Boundary terms in a cluster bound for the Kondo lattice model on the diamond chain at n = 1

Spin-½ electrons move on an infinite one-dimensional lattice with sites A, B and C in each cell. Each site i also has a localized spin ½, labelled i′. Each cell's bonds, with the far end's cell offset in brackets, are A–B, A–C, B–A(1), C–A(1). Coordination numbers are 4 for A, and 2 for B and C.

  H = −Σ_bonds t T_ij + Σ_sites J_K S_i·S_i′,

with T_ij = Σ_σ (c†_iσ c_jσ + h.c.) and S_i the spin at i. Here t = 1 and J_K = 1. There is n = 1 electron per site, and e is the ground-state energy per site.

Take the cluster A0 B0 A1 B1, with sites numbered 1 to 4 in that order. Sites are named by position, so B1 is site B of cell 1. Which equalities between the means of equivalent operators raise its lower bound on e most, starting from equal weights?

Bounds are rounded outwards (lower ones down, upper ones up). Gaps and percentages come from the printed numbers.

Averaging a ground state over the lattice's symmetries keeps its energy and gives equivalent terms equal means. The equivalent sites are B ~ C. So if a cluster operator h has the same total coefficient, for each type of term, as one cell of H, then 3e = ⟨h⟩, which is at least the lowest level λ of h over all sectors of particle number and Sᶻ. Particle–hole symmetry makes a chemical potential unnecessary. A cluster's means refer to the lowest state of h, or to a mixture if there are several. The cluster has the bonds 12 23 34. Equal weights give
  h = −(4/3)(T_12 + T_23 + T_34) + 0.5(S_1·S_1′ + S_3·S_3′) + (S_2·S_2′ + S_4·S_4′),
and e ≥ −2.0570. The largest sector has 346 states. Some of the means that should agree are (uncertified)
  S_1·S_1′ −0.177, S_3·S_3′ −0.130;
  S_2·S_2′ −0.126, S_4·S_4′ −0.201;
  T_12 1.687, T_23 0.910, T_34 1.671.

Upper bounds come from trial states. Uncorrelated sites, filled at random so as to minimize just the on-site terms, have energy −0.75. A Fermi sea among frozen local spins (hardly any net spin) gives e ≤ −1.3039. Matrix-product states of bond dimension 16, 40 and 100 give e ≤ −1.4270, −1.4566 and −1.4615. A gap is the distance from a lower bound to −1.4615, relative to the energy −0.75 + 1.4615 = 0.7115 gained over the uncorrelated sites.

If operators F and G are equivalent in the lattice, a multiple of F − G may be added to h, and the best one forces ⟨F⟩ = ⟨G⟩. We write q_i = n_i − 1 and Y_ij = Σ_σ (c†_iσ c_jσ + h.c.)(n_i,−σ − n_j,−σ)². For the five types of operator whose means disagree most, among simple ones on up to three orbitals, imposing just the most violated relation gives
  Y_12 − Y_23, with mean 0.950: e ≥ −1.9966;
  T_12 − T_23, with mean 0.777: e ≥ −2.0026;
  q_2² T_34 − q_4² T_23, with mean 0.405: e ≥ −2.0168;
  q_3² T_12 − q_1² T_23, with mean 0.397: e ≥ −2.0187;
  S_2′·S_3′ − S_1′·S_2′, with mean 0.377: e ≥ −2.0549.
Each step below makes such trials and keeps the best, reoptimizing all coefficients. An arrow is a translation, and ~ another symmetry.
step | F | G | their sites | ⟨F⟩, ⟨G⟩ before | both after | lower bound | its rise as a share of the starting gap
1 | Y_12 | Y_23 | A0 B0 ~ B0 A1 | 1.516, 0.566 | 1.009 | −1.9966 | 10%
2 | S_3·S_3′ | S_1·S_1′ | A1 → A0 | −0.092, −0.354 | −0.139 | −1.9697 | 4.5%
3 | S_2·S_2′ | S_4·S_4′ | B0 → B1 | −0.092, −0.340 | −0.159 | −1.9485 | 3.6%
4 | S_1′·S_3 | S_1·S_3′ | A0 A1 ~ A0 A1 | −0.031, −0.147 | −0.055 | −1.9439 | 0.8%
5 | q_1² S_1′·S_2′ | q_3² S_2′·S_3′ | A0 B0 ~ A1 B0 | −0.164, −0.255 | −0.212 | −1.9436 | 0.1%
6 | T_34 | T_23 | A1 B1 ~ B0 A1 | 1.377, 1.344 | 1.358 | −1.9420 | 0.3%
7 | S_3′·S_4 | S_1′·S_2 | A1 B1 → A0 B0 | 0.080, 0.067 | 0.071 | −1.9414 | 0.1%

At step 3 the largest mismatch, 0.340 between S_2′·S_3′ and S_1′·S_2′, would have gained 0.0006, against 0.0212 for the one kept. Steps 1, 4, 5 and 7 bring in operators that h did not contain. Rounded to three decimals, the final certificate adds to h
  0.024(Y_12 − Y_23) + 0.44(S_3·S_3′ − S_1·S_1′) + 0.79(S_2·S_2′ − S_4·S_4′) + 0.078(S_1′·S_3 − S_1·S_3′) + 0.001(q_1² S_1′·S_2′ − q_3² S_2′·S_3′) + 0.637(T_34 − T_23) + 0.274(S_3′·S_4 − S_1′·S_2).
With 0, 1, 2, … electrons the lowest levels are about −0.0009, −3.23, −5.13, −5.63, −5.824, −5.63, −5.13, −3.23, −0.0009. The proved minimum gives e ≥ −5.8240/3 ≥ −1.9414.

Optimizing the weights of H's terms imposes 4 relations and gives −1.9445. Whole families (on any orbitals, primed or not), with P_ij = c†_i↑ c†_i↓ c_j↓ c_j↑ + h.c., X_ij = Σ_σ (c†_iσ c_jσ + h.c.)(n_i,−σ − ½) and S_ij = ½ c†_i σ c_j + h.c. (σ being the Pauli matrices), add to that:
family | more relations | lower bound | share of that gap closed
+ S_i·S_j | 10 | −1.9413 | 0.7%
+ q_k² S_i·S_j | 28 | −1.9415 | 0.6%
+ Y_ij | 2 | −1.9439 | 0.1%
+ q_i² | 2 | −1.9442 | 0.1%
+ the families on up to two orbitals together | 22 | −1.9413 | 0.7%
+ the families on up to three orbitals together | 54 | −1.9413 | 0.7%
The single families' largest mismatches at the optimized weights are S_1′·S_2′ −0.387 against S_2′·S_3′ −0.530; q_4² S_3′·S_4′ −0.183 against q_2² S_2′·S_3′ −0.260; Y_34 1.049 against Y_23 1.033; q_2² 0.467 against q_4² 0.448.
The families q_k² T_ij, q_i² q_j², S_k·S_ij, X_ij, q_i q_j and P_ij, with twelve relations in all, gain next to nothing alone and have no row. The last row took 0.4 s from a warm start, and the seven chosen relations reach 99.9% of its gain over their starting point.

The gap 0.4798 of the best bound splits among the terms of H by the difference of their uncertified means:
term | coefficient per site | mean in the bound | in the best trial state | part of the gap
S_i·S_i′ on A | 1/3 | −0.1191 | −0.2180 | −0.0330
S_i·S_i′ on B and C | 2/3 | −0.1328 | −0.4471 | −0.2095
T_ij | −4/3 | 1.3598 | 0.8181 | 0.7223

Result: −1.9413 ≤ e ≤ −1.4615, a gap of 67%. The lower bound comes from adding the family S_i·S_j, by a separate certificate that is not shown. The best mean-field energy found, −1.3039, is too high by 0.1576 to 0.6374.